Moment bounds for a dimer of edge-sharing t₂g ions with nine electrons

The cluster has six orbitals and nine electrons, with model parameters in eV:
- ions A and B: orbitals xz, yz and xy at ε = 0; U = 2.5, J = 0.5
Each atom has Σ εᵢnᵢ + U Σ nᵢ↑nᵢ↓, plus Kanamori's (U − 5J/2)nᵢnⱼ − 2J Sᵢ·Sⱼ + J(c†ᵢ↑c†ᵢ↓cⱼ↓cⱼ↑ + h.c.) for each pair of its orbitals. The hopping −t Σσ (c†ᵢσ cⱼσ + h.c.) has t = 1.4 for A(xy)–B(xy); t = −0.2 for A(xz)–B(yz) and A(yz)–B(xz).

E(S) is this finite model's lowest energy with total spin S, measured from 23.5 eV, the rounded minimum without hopping. Do high-degree operators on single atoms or bilinears between atoms give the better lower bound?

Bounds are rounded outwards (lower ones down, upper ones up, after a tiny safety margin that can shift even round values). Gaps and percentages come from the printed numbers, and those marked ≤ are rounded up.

Writing n(s) for n electrons with spin s, the interacting atoms have these lowest energies at and near their fillings:
- A and B: 3(1/2) at 4.5; 3(3/2) at 3; 4(0) at 9.5; 4(1) at 8.5; 5(1/2) at 15; 6(0) at 22.5

Without hopping, a lowest state has 4(1) on A and 5(1/2) on B, at 8.5 + 15. With it, numerical eigenvectors give E(1/2) ≤ −1.9447 and E(3/2) ≤ −1.5735. For certified lower bounds we minimize ⟨H⟩ over symmetric moments that make ⟨X†Y⟩ positive semidefinite for X and Y in one list for the whole cluster, in a state annihilated by Σnᵢ − 9, by the total Sᶻ − S and S⁺, and by operators that lead to an impossible sector. The list always has 1, c, c† and the bilinears within each atom.

One route adds the bilinears between atoms, which gives the D, Q and G conditions. The other makes each interacting atom's density matrix positive, and adds the spin-½ parts of its cubic operators c†cc and quintic ones c†c†ccc, with adjoints, in which just one orbital, a hopping one, appears an odd number of times. For example, with A's orbitals numbered in order, the commutator of c₁↑ with that atom's energy is 2.5n₁↓c₁↑ + n₂↑c₁↑ + 1.5n₂↓c₁↑ − 0.5S⁻₂c₁↓ + 0.5c†₁↓c₂↓c₂↑ + n₃↑c₁↑ + 1.5n₃↓c₁↑ − 0.5S⁻₃c₁↓ + 0.5c†₁↓c₃↓c₃↑. Spin dressing adds Sᶻc↑ + S⁻c↓, with an ion's spin and another atom's hopping electron.

constraints | moments for each S | seconds | E(1/2) ≥ | E(3/2) ≥ | gap/|E(1/2)|
atomic density matrices | 106, 106 | 0.2 | −3.001 | −1.801 | 54%
those + cubic | 216, 216 | 0.8 | −2.117 | −1.5813 | 8.9%
those + cubic + quintic | 1254, 1254 | 50 | −2.090 | −1.5736 | 7.5%
DQG | 96, 96 | 0.2 | −1.9680 | −1.5813 | 1.2%
DQG + atomic density matrices | 134, 134 | 0.7 | −1.9680 | −1.5813 | 1.2%
both routes | 1260, 1260 | 45 | −1.9459 | −1.5736 | 0.062%
both + spin dressing | 1368, 1368 | 66 | −1.9458 | −1.5736 | 0.057%

For the doublet, which hopping takes down to −1.94 eV, the atomic route leaves 6.2 times the gap that DQG does. The trial states put the quartet 371.2 meV above the doublet, and the table proves at least 371.1 meV. These are some uncertified optimal moments for S = 1/2, each rounded on its own, where a hop is Σσ (c†c + h.c.).

mean of | first row | with cubic | DQG | last row | trial state, symmetrized
electrons in A(xz) | 1.750 | 1.672 | 1.744 | 1.745 | 1.746
electrons in A(xy) | 1.000 | 1.155 | 1.012 | 1.010 | 1.009
spin squared on A | 1.375 | 1.144 | 0.951 | 0.947 | 0.948
hop A(xz)–B(yz) | −0.500 | −0.654 | −0.451 | −0.465 | −0.461
hop A(xy)–B(xy) | 2.000 | 1.611 | 1.762 | 1.783 | 1.784
spin product of A and B | −1.000 | −0.769 | −0.576 | −0.572 | −0.573

Scaling every hopping changes the comparison as follows.

S | factor | E(S) ≤ | with cubic | gap | DQG | gap
1/2 | 0.25 | −0.2456 | −0.489 | 99% | −0.397 | 62%
1/2 | 0.5 | −0.6928 | −0.978 | 41% | −0.7795 | 13%
1/2 | 2 | −4.7592 | −4.8200 | 1.3% | −4.7670 | 0.16%
1/2 | 4 | −10.6411 | −10.6619 | 0.20% | −10.6437 | 0.024%
3/2 | 0.25 | −0.3726 | −0.3898 | 4.6% | −0.4247 | 14%
3/2 | 0.5 | −0.7610 | −0.7796 | 2.4% | −0.7805 | 2.6%
3/2 | 2 | −3.2785 | −3.2808 | 0.070% | −3.2808 | 0.070%
3/2 | 4 | −6.80286 | −6.80330 | ≤0.01% | −6.80329 | ≤0.01%